Casimir bounds for Mn₁₆ as a 4×4 grid

All 16 sites are Mn³⁺ (s = 2). H = Σ J Sᵢ·Sⱼ over 24 bonds (model values, cm⁻¹):
J = 10 on 1–2, 1–5, 2–6, 3–4, 3–7, 4–8, 5–6, 7–8, 9–10, 9–13, 10–14, 11–12, 11–15, 12–16, 13–14, 15–16
J = −4 on 2–3, 5–9, 6–7, 6–10, 7–11, 8–12, 10–11, 14–15
Bound E₀, the lowest of its 1.5×10¹¹ energies, by splitting H into solvable pieces.

Bounds are rounded outwards (lower ones down, upper ones up). Gaps, the slack and its shares come from the printed numbers.

If H is a sum of pieces, E₀ is at least the sum of their lowest eigenvalues. S(A) sums the spins on the sites A, so S(A)² = Σ s(s+1) + 2Σ Sᵢ·Sⱼ. Two such spins of sizes a and b, coupled to c (written a ⊗ b → c), have S(A)·S(B) = [c(c+1) − a(a+1) − b(b+1)]/2. Images are under the 8 symmetries generated by (1 4)(2 3)(5 8)(6 7)(9 12)(10 11)(13 16)(14 15) and (2 5)(3 9)(4 13)(7 10)(8 14)(12 15).

Minimizing each bond, E₀ ≥ −16×10×2×(2 + 1) − 8×4×2×2 = −1088. That would need S₁·S(2,5) = −2×6 = −12, below its minimum −10.

A star is a site with some of its neighbours. A linear program shares the couplings among stars:
  10 S₂·S(1,6) ≥ −10×2×(4 + 1) = −100 [8 images]
  −4 S₂·S₃ ≥ −4×2×2 = −16; likewise S₅·S₉, S₈·S₁₂ and S₁₄·S₁₅
  −4 S₆·S₇ ≥ −4×2×2 = −16; likewise S₆·S₁₀, S₇·S₁₁ and S₁₀·S₁₁
So E₀ ≥ −8×100 − 4×16 − 4×16 = −928. Bicliques such as S(1,6)·S(2,5) gain nothing.

Any state's mean energy bounds E₀ from above. A collinear state with 2, 3, 5, 8, 9, 12, 14, 15 down satisfies every bond and gives −16×40 − 8×16 = −768. In a coupled state Sᵢ acts as gᵢS(A) (projection theorem), with g = 1 at first. Joining A to B adds the energy K times the product S(A)·S(B), where K = Σ J gᵢgⱼ over the bonds between them:
  Align S(2,5) to 4: g = 1/2.
  Align S(3,8,12) to 6: g = 1/3, inner bonds −4×4 = −16.
  Align S(7,10,11,16) to 8: g = 1/4, inner bonds −2×4×4 = −32.
  Align S(9,14,15) to 6: g = 1/3, inner bonds −4×4 = −16.
  S(9,14,15) with S₁₃, 6 ⊗ 2 → 4: product (20 − 42 − 6)/2 = −14, K = 2×10×(1/3) = 20/3, energy −280/3; g scales by (42 − 14)/20 = 7/5 and −2/5.
  S(2,5) with S(9,13,14,15), 4 ⊗ 4 → 8: product (72 − 20 − 20)/2 = 16, K = −4×(7/15)×(1/2) = −14/15, energy −224/15; g scales by 1/2 and 1/2.
  S(3,8,12) with S₄, 6 ⊗ 2 → 4: product (20 − 42 − 6)/2 = −14, K = 2×10×(1/3) = 20/3, energy −280/3; g scales by (42 − 14)/20 = 7/5 and −2/5.
  S₁ with S(2,5,9,13,14,15), 2 ⊗ 8 → 6: product (42 − 6 − 72)/2 = −18, K = 2×10×(1/4) = 5, energy −90; g scales by (6 − 18)/42 = −2/7 and 9/7.
  S(1,2,5,9,13,14,15) with S(3,4,8,12), 6 ⊗ 4 → 10: product (110 − 42 − 20)/2 = 24, K = −4×(9/28)×(7/15) = −0.6, energy −14.4; g scales by (42 + 24)/110 = 3/5 and 2/5.
  S(1…5,8,9,12,13,14,15) with S(7,10,11,16), 10 ⊗ 8 → 2: product (6 − 110 − 72)/2 = −88, K = 4×10×(14/75)×(1/4) + 4×10×(9/50)×(1/4) = 11/3, energy −968/3; g scales by (110 − 88)/6 = 11/3 and −8/3.
  S(1…5,7…16) with S₆, 2 ⊗ 2 → 0: product (0 − 6 − 6)/2 = −6, K = 2×10×(99/140) − 2×4×(−2/3) = 409/21, energy −818/7.
So E₀ ≤ −2×16 − 32 − 2×280/3 − 224/15 − 90 − 14.4 − 968/3 − 818/7 = −17000/21, with S = 0.

method | certified E₀ | relative gap to −876.08
24 bonds | ≥ −1088.00 | 24%
+ 80 stars | ≥ −928.00 | 5.9%
+ 9 bicliques | ≥ −928.00 | 5.9%
+ mixtures of S(A)², S(B)², S(A)·S(B) on pairs, ≤ 6 connected sites, stars or bicliques (0.3 s) | ≥ −928.00 | 5.9%
SDP, ⟨O†O⟩ ≥ 0 for O linear in the spins (21 moments, <0.1 s) | ≥ −1152.01 | 31%
SDP, O quadratic (997 moments, 2 s) | ≥ −878.58 | 0.29%
collinear | ≤ −768.00 | 12%
coupled | ≤ −809.52 | 7.6%
matrix-product state (80 multiplets kept, S = 0, 3 s) | ≤ −876.08 | 0

Uncertified ⟨Sᵢ·Sⱼ⟩, averaged over images, in the matrix-product state (coupled state in brackets): −4.87 (−4.47) on 1–2, 3.32 (3.83) on 2–3, −4.74 (−4.09) on 2–6, 3.39 (4.00) on 6–7. The last split's slack, −876.08 + 928 = 51.92, divides among its pieces by how far their means in that state (from unrounded correlations) exceed their minima:
piece | mean | minimum | share with images
10 S₂·S(1,6) | −96.1 | −100 | 60%
−4 S₂·S₃ | −13.3 | −16 | 21%
−4 S₆·S₇ | −13.57 | −16 | 19%